Beyond T2 with three-electron density matrices: isocyanic acid (HNCO) with C–O at 1.7 Å, (6e, 6o)

The model geometry is planar Cs, with these bond lengths in Å: C–N 1.21; C–O 1.16; N–H 0.99. Angles: N–C–O 180°, H–N–C 133°. From there C–O is set to 1.7 Å, the pieces moving rigidly. H is the Coulomb Hamiltonian of 6 electrons in the 6 natural orbitals of a ¹A′ CASSCF/cc-pVDZ solution, with 8 inner orbitals (7 a′, 1 a″) kept full. This finite model is defined by its integrals in double precision, and its lower bounds say nothing about the continuum.

Orbitals (Cs labels; main atomic weights):
1 (a′): in-plane π(C–N); N 2p 61%, C 2p 22%
2 (a″): π(C–N); N 2p 65%, C 2p 33%
3 (a′): σ(C–O); O 2p 34%, C 2s 28%, C 2p 26%
4 (a′): σ*(C–O); O 2p 45%, C 2p 32%
5 (a″): π*(C–N); C 2p 61%, N 2p 33%
6 (a′): in-plane π*(C–N); C 2p 43%, O 2p 20%, N 2p 19%

The determinant Φ with occupations |222000⟩ lies at −167.5884 hartree. E is H's lowest singlet eigenvalue, in millihartree (mEh) from there, and −E will be called the correlation energy. How much of the gap that the two-electron conditions leave do the four three-electron conditions close, and which of them matter?

Energy bounds are rounded outwards (lower ones down, upper ones up). The gaps and percentages that follow come from the printed numbers, except the last sentence's shares, which are rounded to add up to 100%.

⟨H⟩ is linear in the one- and two-electron density matrices (the moments), so its minimum under conditions that every state obeys is a lower bound, here certified in interval arithmetic. The minimizing moments are called the optimum. With annihilators a, occupations n = a†a and their total N, ⟨B†B⟩ ≥ 0 for any linear combination B of monomials aa (D), a†a† (Q) or a†a (G). For aaa (T1) or a†aa (T2), the three-electron terms cancel in ⟨B†B + BB†⟩ ≥ 0. The moments are spin-invariant, and obey the sum rules ⟨X(N − 6)⟩ = ⟨XS_z⟩ = 0 for X = 1 or a†a.

Full CI (95 ¹A′ functions) gives a state Ψ with the leading weights |222000⟩ 0.913, |220200⟩ 0.020, |202020⟩ 0.015, |112011⟩ 0.015, |022002⟩ 0.0099, |220101⟩ 0.0046. Ψ proves E ≤ −112.0744 and is numerically exact, so a lower bound's gap to that is its own slack. With two-electron moments alone:
conditions | E ≥ | gap | gap over −E | seconds
DQG | −121.53 | 9.4556 | 8.4% | 0.07
DQG+T1 | −114.90 | 2.8256 | 2.5% | 0.1
DQG+T1+T2 | −112.842 | 0.7676 | 0.68% | 0.5

T1 and T2 each ask only that a sum of two squares be positive. With three-electron moments as further unknowns, each square can be held positive alone: ⟨B†B⟩ ≥ 0 for B of type aaa (D3) and a†a†a† (Q3), which add up to T1, and a†aa (E3) and a†a†a (F3), which add up to T2. The sum rules, now also with X = a†a†aa, tie the 20 electron triples to the 15 pairs. The unknowns grow from 204 to 1,579, and the new conditions are matrices of these sizes, by spatial symmetry.
operators | a′ | a″
D3, Q3, spin 1/2 | 36 | 34
D3, Q3, spin 3/2 | 8 | 12
E3, F3, spin 1/2 | 112 | 104
E3, F3, spin 3/2 | 44 | 46

Each line below adds some of them to DQG+T1+T2. An eigenvalue is the least value of a condition's mean square over B with coefficients of norm 1, and the last column has those below −10⁻⁵ of the conditions left out, at the optimum found. That optimum is uncertified. Its three-electron moments do not enter ⟨H⟩ and need not be unique, so one violated inequality can sometimes be mended at no cost, even where the whole condition cannot.
added | E ≥ | gap over −E | share of the DQG+T1+T2 gap closed | seconds | eigenvalues
D3 and Q3 | −112.842 | 0.68% | 0% | 3.8 | E3 −0.0039, F3 −0.0041
E3 | −112.1369 | 0.056% | 92% | 4.8 | D3 −0.00002, Q3 −0.00028, F3 −0.00042
F3 | −112.1334 | 0.053% | 92% | 5.0 | D3 −0.00026, Q3 −0.00002, E3 −0.00039
E3 and F3 | −112.0915 | 0.015% | 98% | 6.2 | Q3 −0.00001
all four | −112.0885 | 0.013% | 98% | 6.6 | –

With D3 and Q3, the optimum violates F3, for example on orbitals 1 [in-plane π(C–N)] and 3 [σ(C–O)]. For B = a†₁↑a†₃↑a₃↓, B†B = (1−n₁↑)(1−n₃↑)n₃↓ = n₃↓ − n₁↑n₃↓ − n₃↑n₃↓ + n₁↑n₃↑n₃↓ has the mean 0.0001 in Ψ, but −0.0002 in that optimum. T2 lets this pass, because the optimum's ⟨BB†⟩ is about 0.0025, which makes up for it. Imposing this inequality alone gains next to nothing.

The optima can be compared with Ψ. In this selection, n with no arrow counts both spins, and S is an orbital's spin.
rounded mean of | Ψ | all four | DQG+T1+T2 | DQG
n₁ | 1.943 | 1.943 | 1.942 | 1.935
n₂ | 1.941 | 1.941 | 1.939 | 1.930
n₃ | 1.936 | 1.935 | 1.935 | 1.929
n₄ | 0.064 | 0.064 | 0.065 | 0.072
n₅ | 0.060 | 0.061 | 0.062 | 0.070
n₆ | 0.055 | 0.055 | 0.057 | 0.064
a†₄↑a†₄↓a₃↓a₃↑ | −0.143 | −0.143 | −0.143 | −0.156
a†₅↑a†₅↓a₂↓a₂↑ | −0.126 | −0.127 | −0.128 | −0.135
a†₆↑a†₆↓a₁↓a₁↑ | −0.102 | −0.102 | −0.103 | −0.109
S₂·S₅ | −0.013 | −0.013 | −0.013 | −0.015
S₁·S₆ | −0.010 | −0.010 | −0.009 | −0.009

So −112.0885 ≤ E ≤ −112.0744. The three-electron conditions divide the gap by about 0.7676/0.0141 = 54, for 13 times the run time. What is left is the sum of the certificate's squares in Ψ. In the one found, before rounding, E3 holds 58%, F3 holds 37%, Q3 holds 4% and the others 1%.